Beyond T2 with three-electron density matrices: cyclic CH₄B₂, (6e, 8o)

The model geometry is planar C2v, with these bond lengths in Å: each B–C 1.58; B1–B2 1.51; C–H1, C–H2 1.09; B1–H3, B2–H4 1.19. Angles: H1–C–B1 154°, H3–B1–C 122°. H is the Coulomb Hamiltonian of 6 electrons in the 8 natural orbitals of a ¹A₁ CASSCF/cc-pVDZ solution, with 7 inner orbitals (4 a₁, 1 b₁, 2 b₂) kept full. This finite model is defined by its integrals in double precision, and its lower bounds say nothing about the continuum.

Orbitals (C2v labels; main atomic weights):
1 (a₁): σ(B–H); H3/H4 1s 50%, B 2p 31%
2 (b₂): σ(B–H); H3/H4 1s 46%, B 2p 33%
3 (a₁): mixed; B 2p 67%, B 2s 28%
4 (b₂): σ*(B–B, B–H); B 2s 41%, B 2p 37%
5 (a₁): σ*(B–H); H3/H4 1s 48%, B 2s 25%
6 (b₂): σ*(B–B, B–H); B 2p 57%, H3/H4 1s 34%
7 (b₁): π*(B–C); B 2p 40%, C 2p 29%, non-valence 31%
8 (a₂): π*(B1–B2); B 2p 76%, non-valence 24%

The determinant Φ with occupations |22200000⟩ lies at −89.4601 hartree. E is H's lowest singlet eigenvalue, in millihartree (mEh) from there, and −E will be called the correlation energy. How much of the gap that the two-electron conditions leave do the four three-electron conditions close, and which of them matter?

Energy bounds are rounded outwards (lower ones down, upper ones up). The gaps and percentages that follow come from the printed numbers.

⟨H⟩ is linear in the one- and two-electron density matrices (the moments), so its minimum under conditions that every state obeys is a lower bound, here certified in interval arithmetic. The minimizing moments are called the optimum. With annihilators a, occupations n = a†a and their total N, ⟨B†B⟩ ≥ 0 for any linear combination B of monomials aa (D), a†a† (Q) or a†a (G). For aaa (T1) or a†aa (T2), the three-electron terms cancel in ⟨B†B + BB†⟩ ≥ 0. The moments are spin-invariant, and obey the sum rules ⟨X(N − 6)⟩ = ⟨XS_z⟩ = 0 for X = 1 or a†a.

Full CI (320 ¹A₁ functions) gives a state Ψ with the leading weights |22200000⟩ 0.964, |22020000⟩ 0.0073, |22000020⟩ 0.0050, |11201100⟩ 0.0044, |11211000⟩ 0.0034, |22010100⟩ 0.0027. Ψ proves E ≤ −52.0649 and is numerically exact, so a lower bound's gap to that is its own slack. With two-electron moments alone:
conditions | E ≥ | gap | gap over −E | seconds
DQG | −56.96 | 4.8951 | 9.4% | 0.1
DQG+T1 | −54.37 | 2.3051 | 4.4% | 0.3
DQG+T1+T2 | −52.1411 | 0.0762 | 0.15% | 1.7

T1 and T2 each ask only that a sum of two squares be positive. With three-electron moments as further unknowns, each square can be held positive alone: ⟨B†B⟩ ≥ 0 for B of type aaa (D3) and a†a†a† (Q3), which add up to T1, and a†aa (E3) and a†a†a (F3), which add up to T2. The sum rules, now also with X = a†a†aa, tie the 20 electron triples to the 15 pairs. The unknowns grow from 334 to 4,418, and the new conditions are matrices of these sizes, by spatial symmetry.
operators | a₁ | a₂ | b₁ | b₂
D3, Q3, spin 1/2 | 47 | 37 | 37 | 47
D3, Q3, spin 3/2 | 13 | 15 | 15 | 13
E3, F3, spin 1/2 | 144 | 112 | 112 | 144
E3, F3, spin 3/2 | 60 | 52 | 52 | 60

Each line below adds some of them to DQG+T1+T2. An eigenvalue is the least value of a condition's mean square over B with coefficients of norm 1, and the last column has those below −10⁻⁵ of the conditions left out, at the optimum found. That optimum is uncertified. Its three-electron moments do not enter ⟨H⟩ and need not be unique, so one violated inequality can sometimes be mended at no cost, even where the whole condition cannot.
added | E ≥ | gap over −E | share of the DQG+T1+T2 gap closed | seconds | eigenvalues
D3 and Q3 | −52.1411 | 0.15% | 0% | 95 | E3 −0.00064, F3 −0.00082
E3 | −52.0812 | 0.031% | 79% | 85 | Q3 −0.00015, F3 −0.00019
F3 | −52.1260 | 0.12% | 20% | 153 | D3 −0.0012, E3 −0.0021
E3 and F3 | −52.0700 | 0.0098% | 93% | 165 | –
all four | −52.0693 | 0.0085% | 94% | 292 | –

With D3 and Q3, the optimum violates F3, for example on orbitals 1, 2 [σ(B–H)], 5 [σ*(B–H)] and 7 [π*(B–C)]. Take B₁ = a†₁↓a†₅↑a₇↓ and B₂ = a†₂↑a†₂↓a₇↓.
rounded mean of | Ψ | optimum
B₁†B₁ = (1−n₁↓)(1−n₅↑)n₇↓ = n₇↓ − n₁↓n₇↓ − n₅↑n₇↓ + n₁↓n₅↑n₇↓ | 0.00008 | 0.00012
B₂†B₂ = (1−n₂↑)(1−n₂↓)n₇↓ | 0.00005 | 0.00006
B₁†B₂ = n₇↓a†₂↑a†₂↓a₅↑a₁↓ | 0.00000 | 0.00018
In the last column the cross term's size exceeds the Cauchy–Schwarz limit √(0.00012×0.00006) = 0.00008. For B = B₁ − B₂, ⟨B†B⟩ = 0.00012 + 0.00006 − 2×0.00018 = −0.00018, against 0.00013 in Ψ. T2 lets this pass, because the optimum's ⟨BB†⟩ is about 0.98, which makes up for it. Imposing this 2×2 block alone gains next to nothing.

With E3, the optimum violates F3, for example on orbitals 1, 2 [σ(B–H)], 4 [σ*(B–B, B–H)] and 5 [σ*(B–H)]. Take B₁ = a†₄↑a†₅↑a₁↓ and B₂ = a†₁↑a†₂↑a₁↓.
rounded mean of | Ψ | optimum
B₁†B₁ = n₁↓(1−n₄↑)(1−n₅↑) = n₁↓ − n₁↓n₄↑ − n₁↓n₅↑ + n₁↓n₄↑n₅↑ | 0.975831 | 0.975809
B₂†B₂ = (1−n₁↑)n₁↓(1−n₂↑) | 0.000029 | 0.000015
B₁†B₂ = n₁↓a†₁↑a†₂↑a₅↑a₄↑ | −0.004322 | −0.004345
In the last column the cross term's size exceeds the Cauchy–Schwarz limit √(0.975809×0.000015) = 0.003826. For B = B₁ + 175B₂, ⟨B†B⟩ = 0.975809 + 30625×0.000015 − 350×0.004345 = −0.085566, against 0.351256 in Ψ. T2 lets this pass, because the optimum's ⟨BB†⟩ is about 11, which makes up for it. Imposing this 2×2 block alone gains next to nothing.

With F3, the optimum violates E3, for example on orbitals 5 [σ*(B–H)], 7 [π*(B–C)] and 8 [π*(B1–B2)]. Take B₁ = a†₅↓a₈↑a₇↑ and B₂ = a†₈↓a₇↑a₅↑.
rounded mean of | Ψ | optimum
B₁†B₁ = (1−n₅↓)n₇↑n₈↑ = n₇↑n₈↑ − n₅↓n₇↑n₈↑ | 0.0002 | 0.0002
B₂†B₂ = n₅↑n₇↑(1−n₈↓) | 0.0000 | 0.0001
B₁†B₂ = n₇↑a†₈↑a†₈↓a₅↓a₅↑ | 0.0000 | 0.0008
In the last column the cross term's size exceeds the Cauchy–Schwarz limit √(0.0002×0.0001) = 0.0001. For B = B₁ − B₂, ⟨B†B⟩ = 0.0002 + 0.0001 − 2×0.0008 = −0.0013, against 0.0002 in Ψ. T2 lets this pass, because the optimum's ⟨BB†⟩ is about 0.0070, which makes up for it. Imposing this 2×2 block alone gains next to nothing.

The optima can be compared with Ψ. In this selection, n with no arrow counts both spins, and S is an orbital's spin.
rounded mean of | Ψ | all four | DQG+T1+T2 | DQG
n₁ | 1.982 | 1.981 | 1.981 | 1.979
n₂ | 1.980 | 1.980 | 1.980 | 1.978
n₃ | 1.966 | 1.966 | 1.966 | 1.962
n₄ | 0.026 | 0.026 | 0.026 | 0.026
n₅ | 0.016 | 0.016 | 0.017 | 0.018
n₆ | 0.013 | 0.013 | 0.013 | 0.015
n₇ | 0.012 | 0.012 | 0.012 | 0.015
n₈ | 0.005 | 0.005 | 0.005 | 0.008
a†₄↑a†₄↓a₃↓a₃↑ | −0.085 | −0.085 | −0.085 | −0.087
a†₇↑a†₇↓a₃↓a₃↑ | −0.071 | −0.071 | −0.071 | −0.076
a†₅↑a†₅↓a₁↓a₁↑ | −0.047 | −0.047 | −0.047 | −0.049
S₁·S₂ | −0.006 | −0.006 | −0.006 | −0.003

So −52.0693 ≤ E ≤ −52.0649. The three-electron conditions divide the gap by about 0.0762/0.0044 = 17, for 172 times the run time.